Temple and Lehmann bounds for a Cornell potential with a softened coupling for charmonium in the p wave

In the continuum in three dimensions, H = −0.625∇² + V(r), in GeV and GeV⁻¹, for two quarks of mass 1.6, with V(r) = −0.6(1 − e^(−r))/r + 0.16r. Bound the lowest level E with ℓ = 1, using N-term polynomials in r times r² e^(−0.7r) or in r² times r² e^(−0.1r²) as reduced radial functions. Errors are relative to the kinetic energy.

Bounds are rounded outwards (lower ones down, upper ones up), and Temple's parameter ρ is rounded down. Errors and the gap come from the printed numbers.

Temple's bound, E ≥ ⟨H⟩ − σ²/(ρ − ⟨H⟩) with σ² = ⟨H²⟩ − ⟨H⟩², follows from (H − E)(H − ρ) ≥ 0. It needs a ρ above ⟨H⟩ and no higher than the rest of this sector's spectrum. Interval arithmetic shows V + 1.25/r² ≥ 1.5958 + 0.0243024/sinh²(0.16r) − 1.6152576 sech²(0.16r). That Pöschl–Teller potential, a constant plus 0.625[α²s(s − 1)/sinh²(αr) − α²b(b + 1) sech²(αr)] with α = 0.16, s = 1.83 and b = 9.56, adds 0.625[−α²(b − s − 2n)²] to that constant for n nodes. It therefore has its second level at 1.5958 + 0.625[−(0.16·5.73)²] ≈ 1.0705, so take ρ = 1.07. For reference, node counting gives 0.66112262 < E < 0.66112263, with a kinetic energy near 0.335. The tables give the N-term Ritz upper bound, that state's variance and Temple bound, and Lehmann's lower bound. Brackets give errors from the middle of the node count's interval.

For u = r² e^(−0.7r), Hu/u = 1.15/r − 0.30625 + 0.16r + 0.6e^(−r)/r. ⟨1/r⟩ = 7/20 = 0.35, ⟨r⟩ = 25/7 ≈ 3.57143 and ⟨e^(−r)/r⟩ = 16807/414720 ≈ 0.0405261, so ⟨H⟩ ≈ 0.691994. The square is 1.3225/r² − 0.704375/r + 0.4617890625 − 0.098r + 0.0256r² + 1.38e^(−r)/r² − 0.3675e^(−r)/r + 0.192e^(−r) + 0.36e^(−2r)/r², so ⟨H²⟩ ≈ 0.216008 − 0.246531 + 0.461789 − 0.350000 + 0.391837 + 0.044741 − 0.014893 + 0.012968 + 0.004105 ≈ 0.520024 and σ² ≈ 0.04117. Temple subtracts 0.04117/0.3780 ≈ 0.1089.
With u normalized and ru added, the matrices of 1, H and H² are S ≈ [[1, 3.57143], [3.57143, 15.3061]], H ≈ [[0.691994, 2.54576], [2.54576, 12.374]] and G ≈ [[0.520024, 1.88392], [1.88392, 10.934]]. From the unrounded entries, Ritz's equation is λ² − 1.87445λ + 0.816083 ≈ 0. Lehmann's bound, the best Temple bound in the span, is the root below ρ of det(G − ρH − λ(H − ρS)), here λ² − 3.41390λ + 1.73183 ≈ 0.
N | Ritz | its σ² | its Temple bound | Lehmann
1 | 0.692 (9.2%) | 0.0412 | 0.583 (23%) | 0.583 (23%)
2 | 0.688 (8.0%) | 0.0537 | 0.547 (34%) | 0.619 (13%)
3 | 0.6699 (2.6%) | 0.0124 | 0.638 (6.9%) | 0.6571 (1.2%)
4 | 0.66193 (0.24%) | 0.00198 | 0.6570 (1.2%) | 0.6593 (0.54%)
6 | 0.66142 (0.089%) | 0.00116 | 0.6585 (0.78%) | 0.66065 (0.14%)
8 | 0.6611287 (0.0018%) | 0.0000509 | 0.66100 (0.037%) | 0.661074 (0.015%)
At N = 8 (70 ms), the Ritz state's innermost 1% of probability carries 75% of σ², and its outermost 1% carries 10%. The node count's ρ = 1.086 would take Lehmann's bound to 0.661105 (0.0053%).

For u = r² e^(−0.1r²), Hu/u = −0.6/r + 0.625 + 0.16r − 0.025r² + 0.6e^(−r)/r. ⟨1/r⟩ = 4√5/(15√π) ≈ 0.33641767, ⟨r⟩ = 8√5/(3√π) ≈ 3.3641767, ⟨r²⟩ = 25/2 = 12.5 and ⟨e^(−r)/r⟩ ≈ 0.028441612, so ⟨H⟩ ≈ 0.66598264. The square is 0.36/r² − 0.75/r + 0.198625 + 0.23r − 0.00565r² − 0.008r³ + 0.000625r⁴ − 0.72e^(−r)/r² + 0.75e^(−r)/r + 0.192e^(−r) − 0.03r e^(−r) + 0.36e^(−2r)/r², so ⟨H²⟩ ≈ 0.04800000 − 0.25231325 + 0.19862500 + 0.77376064 − 0.07062500 − 0.40370120 + 0.13671875 − 0.01240348 + 0.02133121 + 0.01115499 − 0.00417507 + 0.00155792 ≈ 0.4479305 and σ² ≈ 0.0043976. Temple subtracts 0.0043976/0.40402 ≈ 0.010885.
Adding r²u gives S ≈ [[1, 12.5], [12.5, 218.75]], H ≈ [[0.665983, 8.48277], [8.48277, 176.81]] and G ≈ [[0.447931, 5.87489], [5.87489, 153.23]]. From the unrounded entries, Ritz's equation is λ² − 1.76679λ + 0.732718 ≈ 0. Lehmann's is λ² − 2.05099λ + 0.914460 ≈ 0.
N | Ritz | its σ² | its Temple bound | Lehmann
1 | 0.66599 (1.5%) | 0.00440 | 0.6550 (1.8%) | 0.6550 (1.8%)
2 | 0.6651 (1.2%) | 0.00405 | 0.6550 (1.8%) | 0.6551 (1.8%)
3 | 0.66182 (0.21%) | 0.00124 | 0.6587 (0.72%) | 0.6596 (0.45%)
4 | 0.66146 (0.10%) | 0.000745 | 0.6596 (0.45%) | 0.6598 (0.39%)
6 | 0.661190 (0.020%) | 0.000227 | 0.66063 (0.15%) | 0.66067 (0.14%)
8 | 0.661143 (0.0061%) | 0.0000912 | 0.66091 (0.063%) | 0.66092 (0.060%)
At N = 8 (1.8 s), the Ritz state's innermost 1% of probability carries 49% of σ², and its outermost 1% carries 9%.

With ρ = 1.07, the tables give at best 0.661074 ≤ E ≤ 0.6611287, a gap of 0.016%.